Three electrons on a ring with a lattice of two wells

Three electrons (ħ = m = 1) move in the continuum on a ring of circumference 6, with −3 ≤ x ≤ 3, in the potential v(x) = −0.2 cos(πx/1.5). They have the softened Coulomb repulsion w(r) = 1/√(r² + 1) along the chord r = (6/π)|sin(πΔx/6)|. E is the lowest doublet without flux. What does a flux Φ of half a quantum do?

Bounds, including those on w and one-electron levels, are rounded outwards (lower ones down, upper ones up). Tabulated gaps come from the printed numbers.

The lowest one-electron levels are:
Φ | orbital | free wavenumber | energy to first order in v | certified at least
0 | 1 | 0 | 0 + 0 | −0.010
0 | 2, 3 | ±(1/3)π | 0.548 + 0 ± 0.100 | 0.446, 0.645
0 | 4, 5 | ±(2/3)π | 2.193 + 0 ± 0 | 2.191, 2.200
½ | 1, 2 | ±(1/6)π | 0.137 + 0 ± 0 | 0.125, 0.125
½ | 3, 4 | ±(1/2)π | 1.234 + 0 ± 0 | 1.240, 1.240
Dropping w gives E ≥ −2 × 0.010 + 0.446 = 0.426, and w ≥ w(6/π) ≥ 0.463 for each of three pairs raises that to 1.815.

A preliminary trial state gives E ≤ 2.26. Bazley's inequality w ≥ P[P(w + c)⁻¹P]⁻¹P − c holds for any projection P and shift c > 0. If P keeps the orbital products with energy under the cutoff 2.26 + 3c, all others stay at or above 2.26, and a finite matrix gives the bound. Projected singly, the pairs in the orbitals (1,1,2), even or odd under exchange, would trade means for harmonic means:
pair | number | ⟨w⟩ | 1/⟨1/(w + 0.15)⟩ − 0.15
(1,1) even | 1 | 0.657 | 0.621
(1,2) odd | 1.5 | 0.660 − 0.134 ≈ 0.526 | 0.518
(1,2) even | 0.5 | 0.660 + 0.134 ≈ 0.794 | 0.764
First order is about 0.426 + 0.657 + 1.5 × 0.526 + 0.5 × 0.794 ≈ 2.269. The cutoff 2.71 keeps 14 doublets and gives 2.242. The best trial state's main configurations in the first eight orbitals have these uncertified weights.
orbitals | energy | in that matrix's lowest state | in the best trial state
(1,1,2) | −2 × 0.010 + 0.446 = 0.426 | 0.9924 | 0.9904
(2,3,3) | 0.446 + 2 × 0.645 = 1.736 | 0.0058 | 0.0060
(1,2,5) | −0.010 + 0.446 + 2.200 = 2.636 | 0.0018 | 0.0019
(1,3,4) | −0.010 + 0.645 + 2.191 = 2.826 | left out | 0.0016
all others | – | under 0.0005 | 0.0001

Rayleigh–Ritz gives upper bounds, and gaps are relative to w's effect, 1.83.
c | cutoff | states | lower | upper | gap | time
0.15 | 2.71 | 14 | 2.242 | 2.259 | 0.93% | 40 ms
1 | 5.26 | 40 | 2.25303 | 2.25394 | 0.050% | 50 ms
3 | 11.26 | 128 | 2.253667 | 2.253706 | 0.0021% | 60 ms
7 | 23.26 | 394 | 2.2536941 | 2.2536951 | 5.5×10⁻⁵% | 0.15 s
At the fixed cutoff 11.26, c = 0.15 gives 2.253545, c = 1.5 gives 2.253642, c = 3 gives 2.253667 and c = 3.3 gives only the omitted states' 11.26 − 3 × 3.3 = 1.36. Altogether 2.2536941 ≤ E ≤ 2.2536951. Even without w, the enclosures of the orbital energies would leave a gap of 4.9×10⁻⁷.

The same method encloses the other states.
state | bound without w | main orbitals and weight | lower | upper | minus E
lowest quartet at Φ = 0 | 1.081 | (1,2,3), over 99% | 2.7710757 | 2.7710774 | [0.5173806, 0.5173833]
lowest doublet at Φ = ½ | 0.375 | degenerate | 2.2011333 | 2.2011344 | [−0.0525618, −0.0525597]
lowest quartet at Φ = ½ | 1.490 | degenerate | 3.1793885 | 3.1793901 | [0.9256934, 0.9256960]
The flux lowers the ground state by between 0.0525597 and 0.0525618. The ground state is a doublet at both fluxes.

Other repulsions give:
w | ground state at Φ = 0 | at Φ = ½ | shift
0.1/√(r² + 1) | doublet [0.61209, 0.61210] | doublet [0.55958, 0.55959] | [−0.05252, −0.05250]
0.25/√(r² + 1) | doublet [0.88765, 0.88766] | doublet [0.83551, 0.83552] | [−0.05215, −0.05213]
0.5/√(r² + 1) | doublet [1.34510, 1.34511] | doublet [1.29320, 1.29321] | [−0.05191, −0.05189]
1.5/√(r² + 1) | doublet [3.15462, 3.15463] | doublet [3.10022, 3.10023] | [−0.05441, −0.05439]